Order of two Bloch levels at k = (1, 0, 0) in a body-centred tetragonal lattice with space group I4₁/acd

A particle in the infinite continuum has H = −∇² + V, with

V = −0.5 C₁ + 0.8 C₂
C₁ = cos 2x − cos 2y
C₂ = sin 2x cos y sin z + sin x sin 2y cos z

The coordinates are the phases bᵢ·r of the conventional cell's reciprocal basis, so ∇² = ∂x² + ∂y² + 1.5∂z², with energies in units of ħ²b₁²/2m. Reciprocal vectors G = (h, j, l) have integer entries with h + j + l even, and |G|² = h² + j² + 1.5l².

At Bloch vector k = (1, 0, 0), sector A is odd under (x, y, z) → (x + π, −y, z) and (y + 3π/2, x + π/2, −z + π/2). Sector B is even under (x, y + π, −z), and odd under (−x, y, z + π) and (−x, −y, −z). Bound their lowest levels, E_A and E_B, and Δ = E_B − E_A.

Bounds are rounded outwards (lower ones down, upper ones up). Percentages and bounds on Δ come from the printed numbers.

Term by term V ≥ −(0.5×2 + 0.8×2) = −2.6, and subdividing the cell proves V ≥ v = −1.02.

Sector A has symmetrized waves of kinetic energy 1, 3.5, 5, …, of which eleven are needed.

function | kinetic energy t | mean square
f₁ = cos x − sin y | 1 | 1
f₂ = sin x cos y cos z − sin x cos y sin z | 3.5 | 1/4
f₃ = cos 2x sin y + cos x cos 2y | 5 | 1/2
f₄ = cos 3x + sin 3y | 9 | 1
f₅ = sin 2x sin 2y cos z − sin 2x sin 2y sin z | 9.5 | 1/4
f₆ = sin 3x cos y sin z + sin x cos 3y cos z | 11.5 | 1/4
f₇ = sin 3x cos y cos z + sin x cos 3y sin z | 11.5 | 1/4
f₈ = cos 3x cos 2y − cos 2x sin 3y | 13 | 1/2
f₉ = cos 4x sin y − cos x cos 4y | 17 | 1/2
f₁₀ = sin 3x cos 3y cos z − sin 3x cos 3y sin z | 19.5 | 1/4
f₁₁ = sin 4x sin 2y sin z + sin 2x sin 4y cos z | 21.5 | 1/4

C₁f₁ = (1/2) f₁ − f₃ + (1/2) f₄
C₂f₁ = −(1/2) f₂ + (1/2) f₅ + (1/2) f₆
Vf₁ = −0.25 f₁ − 0.4 f₂ + 0.5 f₃ − 0.25 f₄ + 0.4 f₅ + 0.4 f₆
C₁f₃ = −(1/2) f₁ + (1/2) f₃ + (1/2) f₈ + (1/2) f₉
C₂f₃ = −(1/4) f₂ + (1/4) f₆ + (1/4) f₇ − (1/4) f₁₀ + (1/4) f₁₁
Vf₃ = 0.25 f₁ − 0.2 f₂ − 0.25 f₃ + 0.2 f₆ + 0.2 f₇ − 0.25 f₈ − 0.25 f₉ − 0.2 f₁₀ + 0.2 f₁₁

So f₁ has energy θ = 1 − 0.25 = 0.75, and squared couplings (after normalization) w₂ = 0.4²/4 = 0.04, w₃ = 0.5²/2 = 0.125, w₄ = 0.25² = 0.0625, w₅ = 0.4²/4 = 0.04 and w₆ = 0.4²/4 = 0.04. Orthogonal to f₁ and f₃, H ≥ t + v ≥ 3.5 − 1.02 = 2.48. So E = 0.6822 is a lower bound if the Schur complement of H − E on f₁ and f₃ is nonnegative. Each other function lowers that by at most the product of its couplings over t + v − E, which leaves [[a, b], [b, c]], with
a = 0.0678 − 0.04/1.7978 − 0.0625/7.2978 − 0.04/7.7978 − 0.04/9.7978 ≥ 0.02777
c = 2.0339 − 0.01/1.7978 − 0.02/9.7978 − 0.03125/11.2978 − 0.03125/15.2978 − 0.01/17.7978 − 0.01/19.7978 ≥ 2.02042
|b| = |0.25 − 0.02/1.7978 − 0.02/9.7978| ≤ 0.23684
As a > 0 and ac ≥ b², E_A ≥ 0.6822. From above, f₁ + u f₃ has energy (0.75 + 0.5 u + 2.375 u²)/(1 + 0.5 u²), and u = −0.12 gives E_A ≤ 0.7191.

Sector B starts at t = 1, 3.5, 5, …, of which 13 are needed.

function | t | mean square
g₁ = sin x | 1 | 1/2
g₂ = cos x cos y sin z | 3.5 | 1/8
g₃ = sin x cos 2y | 5 | 1/4
g₄ = sin 2y cos z | 5.5 | 1/4
g₅ = sin 3x | 9 | 1/2
g₆ = cos 2x sin 2y cos z | 9.5 | 1/8
g₇ = cos 3x cos y sin z | 11.5 | 1/8
g₈ = cos x cos 3y sin z | 11.5 | 1/8
g₉ = sin 3x cos 2y | 13 | 1/4
g₁₀ = sin x cos 4y | 17 | 1/4
g₁₁ = sin 4y cos z | 17.5 | 1/4
g₁₂ = cos 3x cos 3y sin z | 19.5 | 1/8
g₁₃ = cos 2x sin 4y cos z | 21.5 | 1/8

C₁g₁ = −(1/2) g₁ − g₃ + (1/2) g₅
C₂g₁ = (1/2) g₂ + (1/2) g₄ − (1/2) g₆ − (1/2) g₇
Vg₁ = 0.25 g₁ + 0.4 g₂ + 0.5 g₃ + 0.4 g₄ − 0.25 g₅ − 0.4 g₆ − 0.4 g₇
C₁g₃ = −(1/2) g₁ − (1/2) g₃ + (1/2) g₉ − (1/2) g₁₀
C₂g₃ = (1/4) g₂ − (1/4) g₇ + (1/4) g₈ + (1/4) g₁₁ − (1/4) g₁₂ − (1/4) g₁₃
Vg₃ = 0.25 g₁ + 0.2 g₂ + 0.25 g₃ − 0.2 g₇ + 0.2 g₈ − 0.25 g₉ + 0.25 g₁₀ + 0.2 g₁₁ − 0.2 g₁₂ − 0.2 g₁₃

Here θ = 1 + 0.25 = 1.25, and w₂ = 0.4²/4 = 0.04, w₃ = 0.5²/2 = 0.125, w₄ = 0.4²/2 = 0.08, w₅ = 0.25² = 0.0625, w₆ = 0.4²/4 = 0.04 and w₇ = 0.4²/4 = 0.04. Keeping g₁ and g₃, with E = 1.15 below 3.5 − 1.02:
a = 0.1 − 0.04/1.33 − 0.08/3.33 − 0.0625/6.83 − 0.04/7.33 − 0.04/9.33 ≥ 0.027
c = 2.05 − 0.01/1.33 − 0.02/9.33 − 0.03125/10.83 − 0.03125/14.83 − 0.02/15.33 − 0.01/17.33 − 0.01/19.33 ≥ 2.0329
|b| = |0.25 − 0.02/1.33 − 0.02/9.33| ≤ 0.2329
As a > 0 and ac ≥ b², E_B ≥ 1.15. From above, g₁ + u g₃ has energy (1.25 + 0.5 u + 2.625 u²)/(1 + 0.5 u²), and u = −0.12 gives E_B ≤ 1.220.

So far 0.4309 ≤ Δ ≤ 0.5378, which already puts A lower. Now let P project on a sector's n functions of least kinetic energy, listed above or not. Ritz's upper bound ignores the rest. Schur's lower bound keeps the couplings to them, but lowers V to −1.02 among them. Aronszajn's lowers W = V + 1.02 ≥ 0 to WP(PWP)⁻¹PW, and also bounds the second level, which Temple's inequality needs.

sector | n | Ritz (upper) | Schur | Aronszajn | Temple | (upper − best lower)/splitting | time
A | 1 | 0.750 | 0.672 | 0.679 | 0.578 | 15% | 5 ms
A | 3 | 0.709 | 0.691 | 0.691 | 0.665 | 3.8% | 4 ms
A | 7 | 0.6973 | 0.6928 | 0.6929 | 0.6837 | 0.92% | 5 ms
A | 16 | 0.693427 | 0.693379 | 0.693380 | 0.693142 | 0.0099% | 6 ms
A | 39 | 0.69338235 | 0.69338220 | 0.69338220 | 0.69338083 | 3.1×10⁻⁵% | 6 ms
B | 1 | 1.25 | 1.13 | 1.14 | 0.94 | 23% | 7 ms
B | 3 | 1.204 | 1.161 | 1.162 | 1.106 | 8.8% | 7 ms
B | 7 | 1.1732 | 1.1698 | 1.1698 | 1.1592 | 0.71% | 8 ms
B | 17 | 1.170244 | 1.170175 | 1.170175 | 1.169681 | 0.014% | 8 ms
B | 39 | 1.17017910 | 1.17017895 | 1.17017895 | 1.17017708 | 3.1×10⁻⁵% | 18 ms

Hence 0.47679660 ≤ Δ ≤ 0.47679690, and A is lower. Among all the levels at this k (uncertified), E_A is shared by bands 1 and 2 and E_B is shared by bands 3 and 4.

First-order perturbation theory gives Δ = 0.5. Second order gives 0.75 − 0.04/2.5 − 0.125/4 − 0.0625/8 − 0.04/8.5 − 0.04/10.5 ≈ 0.68642 for A, which is provably too low, by about 1.5% of |Δ|. For B it gives 1.25 − 0.04/2.5 − 0.125/4 − 0.08/4.5 − 0.0625/8 − 0.04/8.5 − 0.04/10.5 ≈ 1.16864, which is provably too low, by about 0.32% of |Δ|.

Against E_B ≈ 1.170179, at n = 7 the Ritz value, 1.173110, is 0.002931 too high and the Schur bound, 1.169816, is 0.000363 too low. The omitted part of the state has mean kinetic energy 12 and mean potential 0.1 (uncertified), where the bound assumes −1.02. Giving every omitted function the least of their kinetic energies, 11, makes the Schur bound 1.169503, which multiplies its error by 1.9. Using the floor −2.6 instead makes the Schur bound 1.169156, which multiplies its error by 2.8.